Error bounds on the spatial extent of trans-diazene

trans-Diazene, HNNH, is a chain H–N–N–H with dihedral angle τ (0° is cis), with its middle bond along z, lying in the yz plane when planar. It has N–H = 1.04 Å, N–N = 1.24 Å, ∠HNN = 107° and τ = 180°. Ĥ is the Coulomb Hamiltonian of 10 electrons (6 more are frozen) in 9 orbitals: 2bu² 3ag² 3bu² 1au² 4ag² of Hartree–Fock (RHF) in cc-pVDZ, and the 4 virtual combinations closest to the STO-3G space. Its rounded integrals define a finite-basis problem, not the continuum one. Energies are in mEh, with totals counted from E(RHF) = −110.007 Eh. The Fock levels are 2bu −928 (70% on N), 3ag −660 (73% on N), 3bu −640 (95% on N), 1au −510 (100% on N), 4ag −398 (87% on N), 1bg 214 (100% on N), 4bu 528 (65% on H), 5ag 601 (51% on H) and 5bu 821 (100% on N). Percentages are uncertified weights of orbitals on sets of like atoms and, below, of vectors in excitations i → a of the RHF determinant (only the largest are listed).

ψ is the lowest of 1402 ¹Ag states (in C₂h), and A is the spatial extent, Σr² over the 10 active electrons, about the centre of nuclear charge (in a₀²). Operators are projected on these states. Enclose ⟨A⟩ in ψ from the means E, a and standard deviations σ, Δ of Ĥ, A in trial states φ: the normalized Møller–Plesset wavefunctions through a given order. A sharp floor under the second level may be used. Bounds are rounded outwards. Widths are taken from the printed bounds; other table entries, intermediate steps and diagnostics use unrounded values.

As an exception, ratios quoted in the text come from the printed numbers. Bounds on sin θ and the margin after ± are rounded up, and the worst-case cos θ down.

The one-electron matrix of A has the rounded eigenvalues 1.85, 3.03, 3.32, 3.52, 3.81, 4.88, 5.25, 9.29, 9.66. Filling the unrounded ones from either end with 5 pairs gives A₋ = 31 ≤ A ≤ A₊ = 65.8. Shell by shell, RHF gives 2×5.224 (2bu) + 2×5.228 (3ag) + 2×4.338 (3bu) + 2×3.805 (1au) + 2×5.357 (4ag) ≈ 47.90. The determinant's Δ² = 2×2.38² (2bu → 4bu) + 2×2.18² (3ag → 5ag) + 2×1.94² (4ag → 5ag) + 2×1.66² (3bu → 4bu) + 2×1.12² (2bu → 5bu) + 2×0.540² (3bu → 5bu) ≈ 6.08², and its σ² = 434² is 20% 3ag 1au → 1bg 5bu, 16% 1au² → 1bg² and 6.3% 2bu 3ag → 4bu 5ag. The second ¹Ag level (86% 4ag² → 1bg²), rounded down, is β = 273. A verified Cholesky factorization of Ĥ − β plus a rank-one term proves that only ψ lies below it (this step needs the whole matrix, and is not timed below).

Write ψ = φ cos θ + χ sin θ, with χ ⊥ φ. Any admixture of levels above β adds to the spread of φ's energy, so (Temple, Eckart) tan θ ≤ σ/(β − E), which for order 1 is 148.4/(273 + 99.8): at worst, sin θ = 0.3699 and cos θ = 0.9290. If B ⪰ 0 has mean b in φ, Cauchy–Schwarz gives ⟨B⟩ ≥ ⟨ψ|B|φ⟩²/b ≥ (b cos θ − Δ sin θ)²/b for a positive bracket (Weinhold). Here a = 47.90 and Δ = 5.670. For B = A − 31 the bracket is 16.90×0.9290 − 5.670×0.3699 = 13.60, so ⟨A⟩ ≥ 31 + 13.60²/16.90 ≈ 41.9. For B = 65.8 − A the bracket is 17.90×0.9290 − 5.670×0.3699 = 14.53, so ⟨A⟩ ≤ 65.8 − 14.53²/17.90 ≈ 54.0. Without Δ, the bound a ± (A₊ − A₋) sin θ = 47.90 ± 12.9 is 2.1 times as wide.

The same steps for each trial state, with the milliseconds taken to find it, give:
φ | dimension | ms | E | σ | a | Δ | sin θ ≤ | lower | upper
RHF | 1 | <0.1 | 0.0 | 434 | 47.90 | 6.08 | 0.847 | 31.8 | 64.8
order 1 | 72 | 2 | −99.8 | 148 | 47.90 | 5.67 | 0.370 | 41.9 | 54.0
order 2 | 734 | 4 | −110.3 | 60.3 | 47.93 | 5.54 | 0.156 | 45.8 | 50.1
order 3 | 1351 | 7 | −112.1 | 27.4 | 47.97 | 5.50 | 0.0711 | 47.1 | 48.9
order 4 | 1402 | 8 | −112.4 | 12.9 | 47.99 | 5.48 | 0.0335 | 47.61 | 48.38
order 6 | 1402 | 11 | −112.5 | 3.01 | 48.01 | 5.48 | 0.00780 | 47.92 | 48.10
order 8 | 1402 | 13 | −112.5 | 0.723 | 48.011 | 5.47 | 0.00188 | 47.990 | 48.032

The RHF value, 47.9042, is first excluded by order 6, and order 8 proves that correlation in this space raises ⟨A⟩ by 0.085 to 0.128 a₀². The width at order 8 is 39% of 0.107, the distance from RHF's 47.904 to the uncertified true 48.011.

Diagonalization (uncertified) gives E₀ = −112.54 and ⟨A⟩ = 48.0110, and locates the slack. For some of the trial states, the table compares the bound on sin θ that an exact E₀ would allow with the true value, and then shows what the error χ is made of and how much it changes ⟨A⟩:
φ | E − E₀ | Eckart's √((E − E₀)/(β − E₀)) | true sin θ | χ | cosine of χ and (A − a)φ | linear term, sin 2θ ⟨χ, Aφ⟩ | ⟨A⟩ − a
order 1 | 13 | 0.19 | 0.10 | 67% doubles | 0.095 | 0.11 | 0.11
order 2 | 2.3 | 0.077 | 0.044 | 60% doubles | 0.17 | 0.083 | 0.084
order 3 | 0.46 | 0.035 | 0.020 | 54% doubles | 0.18 | 0.040 | 0.040
order 4 | 0.10 | 0.017 | 0.0093 | 51% doubles | 0.16 | 0.016 | 0.016
order 6 | 0.0053 | 0.0038 | 0.0021 | 50% doubles | 0.096 | 0.0022 | 0.0022

At order 2, the bound on sin θ is 3.5 times the truth: it allows for an error only 386 above E₀, while the root-mean-square excitation is 1380. For order 2, (A − a)φ is 93% singles and χ mainly doubles, and taking the two as parallel overstates the linear term 5.9-fold.

With order 8's sin θ ≤ 0.00188, other observables are bounded too:
observable | range | RHF | a | Δ | lower | upper
occupation of 1bg, the number of electrons in that orbital | [0, 2] | 0 | 0.0852 | 0.386 | 0.0837 | 0.0867
inverse-distance sum at N, Σ1/r over the active electrons, with r measured from the N nucleus, averaged over the 2 such atoms (in a₀⁻¹) | [5.46, 7.81] | 6.3384 | 6.3459 | 0.369 | 6.3445 | 6.3474

Varying N–H, with new orbitals, order 8 gives:
N–H | β − E | σ | sin θ ≤ | range | a | Δ | lower | upper
0.90 Å | 381 | 0.525 | 0.00138 | [30.6, 61.7] | 45.223 | 4.72 | 45.209 | 45.236
1.04 Å | 386 | 0.723 | 0.00188 | [31, 65.8] | 48.011 | 5.47 | 47.990 | 48.032
1.10 Å | 388 | 0.883 | 0.00228 | [31.2, 67.8] | 49.328 | 5.79 | 49.301 | 49.355
1.20 Å | 393 | 1.30 | 0.00331 | [31.4, 71.4] | 51.695 | 6.28 | 51.652 | 51.737

So ⟨A⟩ rises at each step from 0.90 Å to 1.20 Å.